Spin-polarized electrons in a Landau level at ν = 1/3 with V₁, V₃, V₅ and V₇ repulsion: bounds in the thermodynamic limit

Spin-polarized electrons are restricted to a Landau level of the infinite plane, at filling ν = 1/3. Pairs of relative angular momentum m have the energies V₁ = 1, V₃ = 0.6, V₅ = 0.4 and V₇ = 0.2, and the others none. The magnetic length is 1. Bound e, the least energy per particle of a translation-invariant state.

Bounds are rounded outwards (lower ones down, upper ones up). Gaps come from the printed numbers.

Uniform Hartree–Fock has e₀ = 2ν Σ V_m = 22/15. Fourier components b_G of the local filling add Σ b_G² U(G)/(2ν), where U = 4 Σ V_m L_m(G²) exp(−G²/2) = (44/5 − (124/5) G² + 20 G⁴ − (116/15) G⁶ + (3/2) G⁸ − (23/150) G¹⁰ + (7/900) G¹² − (1/6300) G¹⁴) exp(−G²/2). These periodic states (the crystals are triangular), averaged over translations, bound e from above. Each shows its first shells with |b_G| > 0.002, with U at the unrounded G, and r collects the other shells and the rounding.
Stripes of wave number 1.1, G ≈ 1.10, 2.20, 4.40: e₀ + (3/2)·[2·0.276²·(−1.521) + 2·0.138²·(−1.203) + 2·0.069²·(−0.479) + r] ≤ 1.044, with r ≈ −0.0002.
Electron crystal, G ≈ 1.56, 2.69, 3.11: e₀ + (3/2)·[6·0.182²·(−1.039) + 6·0.055²·(−0.839) + 6·0.029²·(−0.780) + r] ≤ 1.128, with r ≈ −0.00012.
Two-electron bubbles, G ≈ 1.10, 1.90, 2.20: e₀ + (3/2)·[6·0.172²·(−1.521) + 6·0.013²·(−1.190) + 6·0.021²·(−1.204) + r] ≤ 1.011, with r ≈ −0.03.
Three-electron bubbles, G ≈ 0.90, 1.56, 1.80: e₀ + (3/2)·[6·0.170²·(−1.111) + 6·0.006²·(−1.039) + 6·0.027²·(−1.120) + r] ≤ 1.119, with r ≈ −0.0346.

The pair projector on m has the Fourier transform 4π L_m(q²) exp(−q²/2), with Laguerre's L_m. A positive-definite interaction costs at least its Hartree energy less its self-energy, which for that projector is ν − (−1)^m per particle. Pairs with even m don't occur, so their energies can be changed freely, and the others can be lowered. So use any pair energies w_m with w_m ≤ V_m for odd m and P(x) = Σ w_m L_m(x) ≥ 0 for x = q² ≥ 0. Then e ≥ −(2/3) Σ_even w_m + (4/3) Σ_odd w_m.
With w₀, …, w₆ = 1.701, 1, 0.829, 0.591, 0.429, 0.232, 0.115, Σ w_m L_m(x) = 4.897 − 7.997 x + 9.221 x²/2! − 6.927 x³/3! + 3.314 x⁴/4! − 0.922 x⁵/5! + 0.115 x⁶/6!. An exact root count shows P ≥ 0, with local minima of 0.00061 at q ≈ 1.29, 0.017 at q ≈ 2.60 and 0.49 at q ≈ 3.95. So e ≥ (−2/3)·3.074 + (4/3)·1.823 ≥ 0.381.
With w₀, …, w₈ = 1.515, 1, 0.832, 0.6, 0.475, 0.342, 0.253, 0.144, 0.071, Σ w_m L_m(x) = 5.232 − 11.168 x + 17.709 x²/2! − 19.996 x³/3! + 15.99 x⁴/4! − 8.86 x⁵/5! + 3.249 x⁶/6! − 0.712 x⁷/7! + 0.071 x⁸/8!. An exact root count shows P ≥ 0, with local minima of 0.00066 at q ≈ 1.17, 0.0019 at q ≈ 2.21, 0.0018 at q ≈ 3.41 and 1.8 at q ≈ 4.71. So e ≥ (−2/3)·3.146 + (4/3)·2.086 ≥ 0.684.

The table gives the best such bound, with w_m to six places, as more m are used, so its rows are separate certificates that can beat the more coarsely rounded working above. It also describes the dual optimum (uncertified): the rings where P = 0, which carry all its structure factor, and its pairs per particle in each channel, which would be 2/3 without correlations.
m ≤ | e ≥ | gap | first rings, q | pairs, m = 1, 3, … | time
0 | 0.000 | 222% | – | – | 5 ms
2 | 0.000 | 222% | – | – | 60 ms
4 | 0.000 | 222% | – | – | 0.2 s
6 | 0.384 | 138% | 1.28, 2.60, 3.96 | 0.38, 0, 0 | 0.2 s
8 | 0.684 | 72% | 1.17, 2.21, 3.41 | 0.29, 0.65, 0, 0 | 0.2 s
12 | 0.685 | 71% | 1.17, 2.21, 3.41 | 0.28, 0.67, 0, 0 | 0.3 s
20 | 0.710 | 66% | 1.14, 2.17, 2.60 | 0.34, 0.61, 0, 0 | 0.4 s
32 | 0.717 | 64% | 1.13, 2.17, 2.61 | 0.34, 0.62, 0, 0 | 0.5 s
So 0.717 ≤ e ≤ 1.011, with the lower bound from the row m ≤ 32, whose own certificate isn't printed. Gaps are shares of e₀ − 1.011 ≈ 0.456, and include the trial state's error.

Other fillings, with m ≤ 20:
ν | e ≥ | e ≤ | best state tried
1/6 | 0.000 | 0.154 | electron crystal
1/4 | 0.285 | 0.647 | two-electron bubbles
2/5 | 1.053 | 1.370 | two-electron bubbles
1/2 | 1.596 | 1.870 | three-electron bubbles